Gap of an XYZ ferromagnet at its factorizing field on the breathing kagome lattice

Spins ½ sit on the breathing kagome lattice (each site has 2 up-triangle bonds and 2 down-triangle bonds). H sums a term h over the bonds: P + 2Q on up-triangle bonds and 2P + 4Q on down-triangle bonds, where P projects on 3|↑↑⟩ − 4|↓↓⟩ and Q on the singlet. Bound the least nonzero level Δ in the limit of large tori.

All bounds are rounded outwards (lower ones down, upper ones up). The percentage width comes from the printed bounds.

In Pauli matrices, h = 3/4 − (37/50)XX′ − (13/50)YY′ − (1/4)ZZ′ − (7/100)(Z + Z′) on up-triangle bonds and h = 3/2 − (37/25)XX′ − (13/25)YY′ − (1/2)ZZ′ − (7/50)(Z + Z′) on down-triangle bonds. The two uniform products of |↑⟩ ± (√3/2)|↓⟩ have zero energy, and overlap by 1/7 per site.

Upper bounds. Call one ground state's spin 0 and the orthogonal spin 1. Then h on up-triangle bonds gives 01 the energy 37/25 and 11 the energy 1/25, with amplitude −13/25 for 01 ↔ 10 and −2√3/25 for 01 ↔ 11; h on down-triangle bonds gives 01 the energy 74/25 and 11 the energy 2/25, with amplitude −26/25 for 01 ↔ 10 and −4√3/25 for 01 ↔ 11. Waves of a few flips become orthogonal to both ground states on large tori. One flip spread evenly over all sites costs 2 × 24/25 + 2 × 48/25 = 144/25. The normalized uniform waves of one flip, two on up-triangle bonds and two on down-triangle bonds have the matrix [[144/25,−4√3/25,−8√3/25], [−4√3/25,69/5,0], [−8√3/25,0,246/25]], whose lowest level gives Δ ≤ 5.68. Bloch waves of all configurations within 1, 2 moves of one flip (9, 35 per cell, 0.05 s) give 5.68, 5.67, and 97.5% of the best one's weight is on single flips. Allowing up to 5 moves gains nothing in the first 3 digits.

Lower bounds come from H² ≥ γH. In H², products of disjoint bonds are ≥ 0, and adjacent ones obey {h,h′} ≥ −c(h + h′), with c set by the worse parity sector of three spins:
down-triangle then down-triangle, on ↓↑↑, ↑↓↑, ↑↑↓, ↓↓↓: h + h′ = [[68,−50,0,−24], [−50,100,−50,0], [0,−50,68,−24], [−24,0,−24,64]]/25, {h,h′} = [[1800,−3400,3076,−1968], [−3400,5000,−3400,2400], [3076,−3400,1800,−1968], [−1968,2400,−1968,2048]]/625, c = 319/425
down-triangle then up-triangle, on ↓↑↑, ↑↓↑, ↑↑↓, ↓↓↓: h + h′ = [[59,−50,0,−12], [−50,75,−25,0], [0,−25,43,−24], [−12,0,−24,48]]/25, {h,h′} = [[900,−1700,1538,−984], [−1700,2500,−1700,1200], [1538,−1700,900,−984], [−984,1200,−984,1024]]/625, c = 0.5367 ≤ 0.537
up-triangle then up-triangle, on ↓↑↑, ↑↓↑, ↑↑↓, ↓↓↓: h + h′ = [[34,−25,0,−12], [−25,50,−25,0], [0,−25,34,−12], [−12,0,−12,32]]/25, {h,h′} = [[450,−850,769,−492], [−850,1250,−850,600], [769,−850,450,−492], [−492,600,−492,512]]/625, c = 319/850
Also h ≤ h² ≤ 2h on up-triangle bonds and 2h ≤ h² ≤ 4h on down-triangle bonds. So the weakest bonds, the up-triangle ones, are left with γ = 1 − 2 × 319/850 − 4 × 0.537 ≈ −1.9, which proves nothing.

Knabe's argument squares the star of bonds at each site, which counts each adjacent pair once and each h² twice. The star of 4 has gap ≥ 1.374. Then the weakest bonds, the down-triangle ones, are left with γ = 1.374 + 1.374 − 4 ≈ −1.3, which proves nothing.
The triangles of bonds have gap 43/25 or 86/25. Square each instead, correct the count of h², and pay c for the adjacent pairs left over. Then the weakest bonds, the up-triangle ones, are left with γ = 1 × 1.72 − 4 × 0.537 ≈ −0.43, which proves nothing.

A semidefinite program instead splits H² − γH, sharing out its nearby products and each P and Q among clusters so that every cluster's operator is ≥ 0:
clusters added | shapes so far | unknown weights | Δ ≥ | seconds
three connected sites | 3 | 8 | 1.69 | 0.03
a site with its neighbours and all their mutual bonds | 4 | 24 | 2.56 | 0.06
loops of 3 and 6 sites | 5 | 32 | 3.50 | 0.1
all connected sets of 4 | 11 | 76 | 3.64 | 0.1
all connected sets of 5 | 24 | 264 | 4.81 | 0.5
two loops with a common bond, up to 7 sites | 26 | 316 | 5.47 | 1
Without the products of disjoint bonds, the last row would give 2.42.

So 5.47 ≤ Δ ≤ 5.67, a width of 3.5% of the upper bound.